Euler–Rayleigh sums for a confined well in four dimensions

(a) A particle in four dimensions is kept in r < 1, with ψ = 0 at r = 1. It has H = p² − λv, with ħ = 1 and v = 1 − r². Enclose the coupling λ₁ above which it has a negative level. Also bound the next such coupling λ₂ with the same symmetry.
(b) Enclose the coupling λ₁ above which it has a negative level with angular momentum ℓ = 1. The rest is as in (a).
(c) Enclose the coupling λ₁ above which it has a negative level with angular momentum ℓ = 2. The rest is as in (a).

Bounds are rounded outwards (lower ones down, upper ones up). Gaps and percentages come from the rounded numbers as printed.

(a) The lowest state f is radial. Here ∇²f = f″ + 3f′/r, with weight r³. The wall sets f(1) = 0. The regular solution of −∇²f = λvf is Σ(−λ)ᵏfₖ, with f₀ = 1, and each rⁿ in vfₖ puts rⁿ⁺²/((n + 2)(n + 4)) into fₖ₊₁. With cₖ = fₖ(1), Σ(−λ)ᵏcₖ is entire of order ½ and equals Π(1 − λ/λⱼ). Newton's identities give sₖ = Σλⱼ⁻ᵏ, and sₖ^(−1/k) < λ₁ < sₖ₋₁/sₖ.

Order 1:
  f₁ = r²/8 − r⁴/24
  c₁ = 1/8 − 1/24 = 1/12
  s₁ = c₁ = 1/12
so λ₁ ≥ 12.

Order 2:
  f₂ = r⁴/192 − r⁶/288 + r⁸/1920
  c₂ = 1/192 − 1/288 + 1/1920 = 13/5760
  s₂ = c₁s₁ − 2c₂ = 1/144 − 13/2880 = 7/2880
so λ₁ ≥ 20.2 and λ₁ ≤ 34.3.

Order 3:
  f₃ = r⁶/9216 − r⁸/9216 + 23r¹⁰/691200 − r¹²/322560
  c₃ = 1/9216 − 1/9216 + 23/691200 − 1/322560 = 73/2419200
  s₃ = c₁s₂ − c₂s₁ + 3c₃ = 7/34560 − 13/69120 + 73/806400 = 127/1209600
so λ₁ ≥ 21.19 and λ₁ ≤ 23.15.

So 21.19 ≤ λ₁ ≤ 23.15, a gap of 9.2% of λ₁ itself. Numerically (uncertified) λ₁ ≈ 21.382. On the same scale the lower bounds 12.00, 20.20 and 21.19 miss it by 44%, 5.5% and 0.90%, and the upper bounds 34.30 and 23.15 by 60% and 8.3%.

Removing the first term from s₂, which works best, gives λ₂ ≥ (7/2880 − 1/23.15²)^(−1/2) ≥ 42, against about 74.8 (uncertified).

(b) Writing ψ = rYf(r), with Y a spherical harmonic, makes f a radial function in 6 dimensions, with ∇²f = f″ + 5f′/r and weight r⁵. The regular solution of −∇²f = λvf is Σ(−λ)ᵏfₖ, with f₀ = 1, and each rⁿ in vfₖ puts rⁿ⁺²/((n + 2)(n + 6)) into fₖ₊₁.

Order 1:
  f₁ = r²/12 − r⁴/32
  c₁ = 1/12 − 1/32 = 5/96
  s₁ = c₁ = 5/96
so λ₁ ≥ 19.2.

Order 2:
  f₂ = r⁴/384 − 11r⁶/5760 + r⁸/3072
  c₂ = 1/384 − 11/5760 + 1/3072 = 47/46080
  s₂ = c₁s₁ − 2c₂ = 25/9216 − 47/23040 = 31/46080
so λ₁ ≥ 38.5 and λ₁ ≤ 77.5.

Order 3:
  f₃ = r⁶/23040 − 13r⁸/276480 + 103r¹⁰/6451200 − r¹²/589824
  c₃ = 1/23040 − 13/276480 + 103/6451200 − 1/589824 = 3299/309657600
  s₃ = c₁s₂ − c₂s₁ + 3c₃ = 31/884736 − 47/884736 + 3299/103219200 = 4297/309657600
so λ₁ ≥ 41.61 and λ₁ ≤ 48.49.

So 41.61 ≤ λ₁ ≤ 48.49, a gap of 16% of λ₁ itself. Numerically (uncertified) λ₁ ≈ 42.499. On the same scale the lower bounds 19.20, 38.50 and 41.61 miss it by 55%, 9.4% and 2.1%, and the upper bounds 77.50 and 48.49 by 82% and 14%.

Removing the first term from s₂, which works best, gives λ₂ ≥ (31/46080 − 1/48.49²)^(−1/2) ≥ 63.5, against about 112.1 (uncertified).

(c) Writing ψ = r²Yf(r), with Y a spherical harmonic, makes f a radial function in 8 dimensions, with ∇²f = f″ + 7f′/r and weight r⁷. The regular solution of −∇²f = λvf is Σ(−λ)ᵏfₖ, with f₀ = 1, and each rⁿ in vfₖ puts rⁿ⁺²/((n + 2)(n + 8)) into fₖ₊₁.

Order 1:
  f₁ = r²/16 − r⁴/40
  c₁ = 1/16 − 1/40 = 3/80
  s₁ = c₁ = 3/80
so λ₁ ≥ 26.6.

Order 2:
  f₂ = r⁴/640 − 7r⁶/5760 + r⁸/4480
  c₂ = 1/640 − 7/5760 + 1/4480 = 23/40320
  s₂ = c₁s₁ − 2c₂ = 9/6400 − 23/20160 = 107/403200
so λ₁ ≥ 61.3 and λ₁ ≤ 141.4.

Order 3:
  f₃ = r⁶/46080 − r⁸/40320 + 29r¹⁰/3225600 − r¹²/967680
  c₃ = 1/46080 − 1/40320 + 29/3225600 − 1/967680 = 47/9676800
  s₃ = c₁s₂ − c₂s₁ + 3c₃ = 107/10752000 − 23/1075200 + 47/3225600 = 101/32256000
so λ₁ ≥ 68.3 and λ₁ ≤ 84.8.

So 68.3 ≤ λ₁ ≤ 84.8, a gap of 23% of λ₁ itself. Numerically (uncertified) λ₁ ≈ 70.93. On the same scale the lower bounds 26.6, 61.3 and 68.3 miss it by 62%, 14% and 3.7%, and the upper bounds 141.4 and 84.8 by 99% and 20%.

Removing the first term from s₂, which works best, gives λ₂ ≥ (107/403200 − 1/84.8²)^(−1/2) ≥ 88.9, against about 156.8 (uncertified).